A one-dimensional mixture of three Bose gases and two Fermi gases with contact repulsion

Spinless particles fill an infinite line, with ħ = 1, total density 1 and pair potentials λc δ(x − x′). We bound the ground-state energy per particle, E, at λ = 0.02, 0.1, 1 and 5.

Species | Density | Mass | c with A | c with B | c with C | c with D | c with E
A (boson) | 0.2 | 1 | 6 | 6 | 3 | 0 | 0
B (boson) | 0.2 | 1 | 6 | 6 | 1 | 4 | 2
C (boson) | 0.3 | 0.5 | 3 | 1 | 6 | 2 | 2
D (fermion) | 0.2 | 2 | 0 | 4 | 2 | – | 1
E (fermion) | 0.1 | 2 | 0 | 2 | 2 | 1 | –

Bounds on E and e(γ) are rounded outwards (lower ones down, upper ones up). Gaps come from the printed numbers.

A Lieb–Liniger gas of density n, inverse mass μ and coupling g has the energy density μn³e(γ)/2, with γ = g/(μn). Here e rises from γ at weak coupling to π²/3, and is enclosed from its integral equation, at the unrounded γ. The lowest state of any symmetry is bosonic, so this is a lower bound for any set of species that share μ and g. Split H into such pieces, where the μ's of those that hold a species add to at most its 1/mass, and the g's of those that hold a pair to at most its λc. The pieces' energies add to a lower bound. Like fermions never meet, so their coupling counts as ∞.

λ | Piece | n | μ | g | γ | e(γ) ≥ | Energy
0.02 | BCDE | 0.8 | 0.052 | 0.02 | 0.481 | 0.3541 | 0.00471
0.02 | AB | 0.4 | 0.44 | 0.06 | 0.341 | 0.2639 | 0.00372
0.02 | AC | 0.5 | 0.56 | 0.06 | 0.214 | 0.1751 | 0.00613
0.02 | BD | 0.4 | 0.043 | 0.04 | 2.33 | 1.158 | 0.00159
0.02 | CD | 0.5 | 0.03 | 0.02 | 1.33 | 0.7923 | 0.00149
0.02 | CE | 0.4 | 0.11 | 0.02 | 0.455 | 0.3377 | 0.00119
0.02 | D | 0.2 | 0.375 | ∞ | ∞ | 3.289 | 0.00493
0.02 | E | 0.1 | 0.338 | ∞ | ∞ | 3.289 | 0.00056
So E ≥ 0.0243. Unused coupling: AB 0.06, BD 0.02, BE 0.02.
0.1 | BCDE | 0.8 | 0.2 | 0.1 | 0.625 | 0.4402 | 0.02254
0.1 | AB | 0.4 | 0.42 | 0.3 | 1.79 | 0.9733 | 0.01308
0.1 | AC | 0.5 | 0.575 | 0.3 | 1.04 | 0.6602 | 0.02373
0.1 | BD | 0.4 | 0.18 | 0.2 | 2.78 | 1.292 | 0.00744
0.1 | CD | 0.5 | 0.12 | 0.1 | 1.67 | 0.9283 | 0.00696
0.1 | CE | 0.4 | 0.3 | 0.098 | 0.817 | 0.5459 | 0.00524
0.1 | C | 0.3 | 0.805 | 0.002 | 0.00828 | 0.007966 | 0.00009
So E ≥ 0.0790. Unused coupling: AB 0.3, BD 0.1, BE 0.1, CE 0.002.
1 | BCDE | 0.8 | 0.4 | 1 | 3.13 | 1.384 | 0.1417
1 | AB | 0.4 | 0.25 | 3 | 30.0 | 2.893 | 0.0231
1 | AC | 0.5 | 0.75 | 3 | 8.00 | 2.146 | 0.1006
1 | CD | 0.5 | 0.1 | 0.62 | 12.4 | 2.455 | 0.0153
1 | CE | 0.4 | 0.1 | 0.35 | 8.75 | 2.213 | 0.0071
1 | B | 0.2 | 0.35 | 2 | 28.6 | 2.875 | 0.0040
1 | C | 0.3 | 0.65 | 1.03 | 5.28 | 1.814 | 0.0159
So E ≥ 0.307. Unused coupling: AB 3, BD 3, BE 1, CD 0.38, CE 0.65.
5 | BCDE | 0.8 | 0.46 | 2.7 | 7.34 | 2.079 | 0.2448
5 | ABC | 0.7 | 0.53 | 2.25 | 6.06 | 1.927 | 0.1752
5 | CDE | 0.6 | 0.0398 | 2.25 | 94.2 | 3.154 | 0.0136
5 | AC | 0.5 | 0.469 | 12.75 | 54.4 | 3.060 | 0.0897
5 | A | 0.2 | 0.001 | 15 | 75000 | 3.288 | 0.00001
5 | B | 0.2 | 0.01 | 25.05 | 12500 | 3.288 | 0.0001
5 | C | 0.3 | 0.5012 | 10.05 | 66.8 | 3.101 | 0.0210
5 | D | 0.2 | 0.0002 | ∞ | ∞ | 3.289 | 3×10⁻⁶
5 | E | 0.1 | 0.0002 | ∞ | ∞ | 3.289 | 3×10⁻⁷
So E ≥ 0.544. Unused coupling: AB 27.75, BC 0.05, BD 17.3, BE 7.3, CD 5.05, CE 5.05, DE 0.05.

From above, a group of species shares one Lieb–Liniger wavefunction, with μ averaged over its particles and g over its pairs. Groups that overlap are independent, and add the mean field λc n n′ for each two of their species. Separate domains divide the line; n is then the density inside one, and its energy is weighted by its share.

λ | Group | Domain (share) | n | μ | g | γ | e(γ) ≤ | Energy
0.02 | AB | 1 (1) | 0.4 | 1 | 0.12 | 0.300 | 0.2361 | 0.00756
0.02 | C | 1 (1) | 0.3 | 2 | 0.12 | 0.200 | 0.1647 | 0.00445
0.02 | D | 1 (1) | 0.2 | 0.5 | ∞ | ∞ | 3.290 | 0.00658
0.02 | E | 1 (1) | 0.1 | 0.5 | ∞ | ∞ | 3.290 | 0.00082
Mean field adds 0.01280, so E ≤ 0.0323.
0.1 | A | 1 (0.51) | 20/51 | 1 | 0.6 | 1.53 | 0.8746 | 0.01345
0.1 | D | 1 (0.51) | 20/51 | 0.5 | ∞ | ∞ | 3.290 | 0.02530
0.1 | E | 1 (0.51) | 10/51 | 0.5 | ∞ | ∞ | 3.290 | 0.00316
0.1 | B | 2 (0.49) | 20/49 | 1 | 0.6 | 1.47 | 0.8501 | 0.01416
0.1 | C | 2 (0.49) | 30/49 | 2 | 0.6 | 0.490 | 0.3599 | 0.04047
Mean field adds 0.01617, so E ≤ 0.1128.
1 | A | 1 (0.4) | 0.5 | 1 | 6 | 12.0 | 2.435 | 0.0609
1 | D | 1 (0.4) | 0.5 | 0.5 | ∞ | ∞ | 3.290 | 0.0411
1 | E | 1 (0.4) | 0.25 | 0.5 | ∞ | ∞ | 3.290 | 0.0051
1 | B | 2 (0.6) | 1/3 | 1 | 6 | 18.0 | 2.672 | 0.0297
1 | C | 2 (0.6) | 0.5 | 2 | 6 | 6.00 | 1.919 | 0.1439
Mean field adds 0.1500, so E ≤ 0.431.
5 | A | 1 (0.35) | 4/7 | 1 | 30 | 52.5 | 3.054 | 0.0997
5 | DE | 1 (0.35) | 6/7 | 0.5 | ∞ | ∞ | 3.290 | 0.1813
5 | BC | 2 (0.65) | 10/13 | 1.6 | 18 | 14.6 | 2.558 | 0.6054
So E ≤ 0.887.

Method | λ = 0.02 | λ = 0.1 | λ = 1 | λ = 5
E ≥, pieces of one species (0.04 s per λ) | 0.0152 | 0.0354 | 0.092 | 0.115
E ≥, pieces of up to two species (0.1 s) | 0.0228 | 0.0700 | 0.257 | 0.380
E ≥, pieces of up to three species (0.2 s) | 0.0242 | 0.0777 | 0.295 | 0.517
E ≥, pieces of up to four species (0.2 s) | 0.0243 | 0.0790 | 0.307 | 0.544
E ≥, pieces of up to five species (0.2 s) | 0.0243 | 0.0790 | 0.307 | 0.544
E ≤, all independent | 0.0329 | 0.1235 | 0.973 | 4.516
E ≤, one group | 1.8917 | 1.8917 | 1.892 | 1.892
E ≤, all apart | 0.1282 | 0.3150 | 1.033 | 1.521
E ≤, best grouping | 0.0323 | 0.1128 | 0.431 | 0.887
best gap/upper bound | 25% | 30% | 29% | 39%